Order of two Bloch levels at N in a body-centred cubic lattice with space group Im3̄m

A particle in the infinite continuum has H = −∇² + V, with

V = 0.1 C₁ − 0.2 C₂
C₁ = cos(x + y) + cos(x − y) + cyclic
C₂ = cos 2x + cos 2y + cos 2z

Lengths are in units of a/2π and energies of (2πħ/a)²/2m, for a cube of side a. Reciprocal vectors G = (h, j, l) have integer entries with h + j + l even, and |G|² = h² + j² + l².

At Bloch vector k = (1/2, 1/2, 0), sector A is even under (x, y, z) → (−y, −x, z), (−y, −x, −z) and (−x, −y, z). Sector B is even under (x, y, −z) and (y, x, −z), and odd under (−y, −x, z). Bound their lowest levels, E_A and E_B, and Δ = E_B − E_A. “+ cyclic” adds the two images, under x → y → z → x, of all the terms before it in its sum.

Bounds are rounded outwards (lower ones down, upper ones up). Percentages, and bounds on Δ for this V, come from the printed numbers.

Term by term V ≥ −(0.1×6 + 0.2×3) = −1.2, and subdividing the cell proves V ≥ v = −0.801.

Sector A has symmetrized waves of kinetic energy 0.5, 1.5, 2.5, …, of which eleven are needed.

function | kinetic energy t | mean square
f₁ = cos(x/2 + y/2) | 0.5 | 1/2
f₂ = cos(x/2 − y/2) cos z | 1.5 | 1/4
f₃ = cos(3x/2 − y/2) + cos(x/2 − 3y/2) | 2.5 | 1
f₄ = cos(3x/2 + y/2) cos z + cos(x/2 + 3y/2) cos z | 3.5 | 1/2
f₅ = cos(3x/2 + 3y/2) | 4.5 | 1/2
f₆ = cos(x/2 + y/2) cos 2z | 4.5 | 1/4
f₇ = cos(3x/2 − 3y/2) cos z | 5.5 | 1/4
f₈ = cos(5x/2 + y/2) + cos(x/2 + 5y/2) | 6.5 | 1
f₉ = cos(3x/2 − y/2) cos 2z + cos(x/2 − 3y/2) cos 2z | 6.5 | 1/2
f₁₀ = cos(5x/2 − y/2) cos z + cos(x/2 − 5y/2) cos z | 7.5 | 1/2
f₁₁ = cos(x/2 − y/2) cos 3z | 9.5 | 1/4

C₁f₁ = (1/2) f₁ + 2 f₂ + (1/2) f₃ + f₄ + (1/2) f₅
C₂f₁ = (1/2) f₃ + f₆ + (1/2) f₈
Vf₁ = 0.05 f₁ + 0.2 f₂ − 0.05 f₃ + 0.1 f₄ + 0.05 f₅ − 0.2 f₆ − 0.1 f₈
C₁f₂ = f₁ + (1/2) f₂ + (1/2) f₃ + (1/2) f₄ + f₆ + (1/2) f₇ + (1/2) f₉
C₂f₂ = (1/2) f₂ + (1/2) f₄ + (1/2) f₁₀ + (1/2) f₁₁
Vf₂ = 0.1 f₁ − 0.05 f₂ + 0.05 f₃ − 0.05 f₄ + 0.1 f₆ + 0.05 f₇ + 0.05 f₉ − 0.1 f₁₀ − 0.1 f₁₁

So f₁ has energy θ = 0.5 + 0.05 = 0.55, and squared couplings (after normalization) w₂ = 0.2²/2 = 0.02, w₃ = 0.05²×2 = 0.005, w₄ = 0.1² = 0.01, w₅ = 0.05² = 0.0025, w₆ = 0.2²/2 = 0.02 and w₈ = 0.1²×2 = 0.02. Orthogonal to f₁ and f₂, H ≥ t + v ≥ 2.5 − 0.801 = 1.699. So E = 0.5044 is a lower bound if the Schur complement of H − E on f₁ and f₂ is nonnegative. Each other function lowers that by at most the product of its couplings over t + v − E, which leaves 1/2 × [[a, b], [b, c]], with
a = 0.0456 − 0.005/1.1946 − 0.01/2.1946 − 0.0225/3.1946 − 0.02/5.1946 ≥ 0.02596
c = 0.4728 − 0.005/1.1946 − 0.0025/2.1946 − 0.005/3.1946 − 0.00125/4.1946 − 0.0025/5.1946 − 0.01/6.1946 − 0.005/8.1946 ≥ 0.4629
|b| = |0.1 + 0.005/1.1946 + 0.005/2.1946 + 0.01/3.1946| ≤ 0.1096
As a > 0 and ac ≥ b², E_A ≥ 0.5044. From above, f₁ + u f₂ has energy (0.55 + 0.2 u + 0.725 u²)/(1 + 0.5 u²), and u = −0.22 gives E_A ≤ 0.5284.

Sector B starts at t = 0.5, 2.5, 3.5, …, of which ten are needed.

function | t | mean square
g₁ = sin(x/2 + y/2) | 0.5 | 1/2
g₂ = sin(3x/2 − y/2) − sin(x/2 − 3y/2) | 2.5 | 1
g₃ = sin(3x/2 + y/2) cos z + sin(x/2 + 3y/2) cos z | 3.5 | 1/2
g₄ = sin(3x/2 + 3y/2) | 4.5 | 1/2
g₅ = sin(x/2 + y/2) cos 2z | 4.5 | 1/4
g₆ = sin(5x/2 + y/2) + sin(x/2 + 5y/2) | 6.5 | 1
g₇ = sin(3x/2 − y/2) cos 2z − sin(x/2 − 3y/2) cos 2z | 6.5 | 1/2
g₈ = sin(5x/2 − y/2) cos z − sin(x/2 − 5y/2) cos z | 7.5 | 1/2
g₉ = sin(5x/2 − 3y/2) − sin(3x/2 − 5y/2) | 8.5 | 1
g₁₀ = sin(7x/2 − y/2) − sin(x/2 − 7y/2) | 12.5 | 1

C₁g₁ = −(1/2) g₁ + (1/2) g₂ + g₃ + (1/2) g₄
C₂g₁ = −(1/2) g₂ + g₅ + (1/2) g₆
Vg₁ = −0.05 g₁ + 0.15 g₂ + 0.1 g₃ + 0.05 g₄ − 0.2 g₅ − 0.1 g₆
C₁g₂ = g₁ − (1/2) g₂ + g₃ + (1/2) g₆ + g₈ + (1/2) g₉
C₂g₂ = −g₁ + g₄ + g₇ − (1/2) g₉ + (1/2) g₁₀
Vg₂ = 0.3 g₁ − 0.05 g₂ + 0.1 g₃ − 0.2 g₄ + 0.05 g₆ − 0.2 g₇ + 0.1 g₈ + 0.15 g₉ − 0.1 g₁₀

Here θ = 0.5 − 0.05 = 0.45, and w₂ = 0.15²×2 = 0.045, w₃ = 0.1² = 0.01, w₄ = 0.05² = 0.0025, w₅ = 0.2²/2 = 0.02 and w₆ = 0.1²×2 = 0.02. Keeping g₁ and g₂, with E = 0.4126 below 3.5 − 0.801:
a = 0.0374 − 0.01/2.2864 − 0.0225/3.2864 − 0.02/5.2864 ≥ 0.02239
c = 4.0748 − 0.01/2.2864 − 0.04/3.2864 − 0.045/5.2864 − 0.01/6.2864 − 0.045/7.2864 − 0.02/11.2864 ≥ 4.0402
|b| = |0.3 − 0.01/2.2864 + 0.01/3.2864 + 0.01/5.2864| ≤ 0.30057
As a > 0 and ac ≥ b², E_B ≥ 0.4126. From above, g₁ + u g₂ has energy (0.45 + 0.6 u + 4.9 u²)/(1 + 2 u²), and u = −0.074 gives E_B ≤ 0.4278.

So far −0.1158 ≤ Δ ≤ −0.0766, which already puts B lower. Now let P project on a sector's n functions of least kinetic energy, listed above or not. Ritz's upper bound ignores the rest. Schur's lower bound keeps the couplings to them, but lowers V to −0.801 among them. Aronszajn's lowers W = V + 0.801 ≥ 0 to WP(PWP)⁻¹PW, and also bounds the second level, which Temple's inequality needs.

sector | n | Ritz (upper) | Schur | Aronszajn | Temple | (upper − best lower)/splitting | time
A | 1 | 0.550 | 0.450 | 0.458 | 0.231 | 97% | 4 ms
A | 3 | 0.525 | 0.506 | 0.507 | 0.461 | 19% | 4 ms
A | 7 | 0.5138 | 0.5097 | 0.5097 | 0.4910 | 4.3% | 4 ms
A | 16 | 0.5102563 | 0.5102493 | 0.5102493 | 0.5101626 | 0.0074% | 4 ms
A | 38 | 0.51024970 | 0.51024969 | 0.51024969 | 0.51024954 | 1.1×10⁻⁵% | 7 ms
B | 1 | 0.450 | 0.400 | 0.403 | 0.377 | 49% | 4 ms
B | 3 | 0.425 | 0.413 | 0.413 | 0.401 | 13% | 4 ms
B | 7 | 0.415250 | 0.415162 | 0.415163 | 0.414888 | 0.092% | 3 ms
B | 16 | 0.4151737 | 0.4151695 | 0.4151695 | 0.4151459 | 0.0044% | 5 ms
B | 37 | 0.41516978 | 0.41516976 | 0.41516976 | 0.41516974 | 2.1×10⁻⁵% | 7 ms

Hence −0.09507994 ≤ Δ ≤ −0.09507991, and B is lower. Among all the levels at this k (uncertified), E_A is band 2 and E_B is band 1.

First-order perturbation theory gives Δ = −0.1. Second order gives 0.55 − 0.02/1 − 0.005/2 − 0.01/3 − 0.0225/4 − 0.02/6 ≈ 0.5152083 for A, which is provably too high, by about 5.2% of |Δ|. For B it gives 0.45 − 0.045/2 − 0.01/3 − 0.0225/4 − 0.02/6 ≈ 0.4152083, which is provably too high, by about 0.041% of |Δ|.

With λV in place of V, second order predicts Δ ≈ −0.1 λ.

λ | predicted | certified Δ
−1 | 0.100 | [0.0959, 0.0960]
0.25 | −0.0250 | [−0.0250, −0.0249]
0.5 | −0.0500 | [−0.0494, −0.0493]
1 | −0.100 | [−0.0951, −0.0950]
2 | −0.200 | [−0.164, −0.163]
4 | −0.400 | [−0.206, −0.205]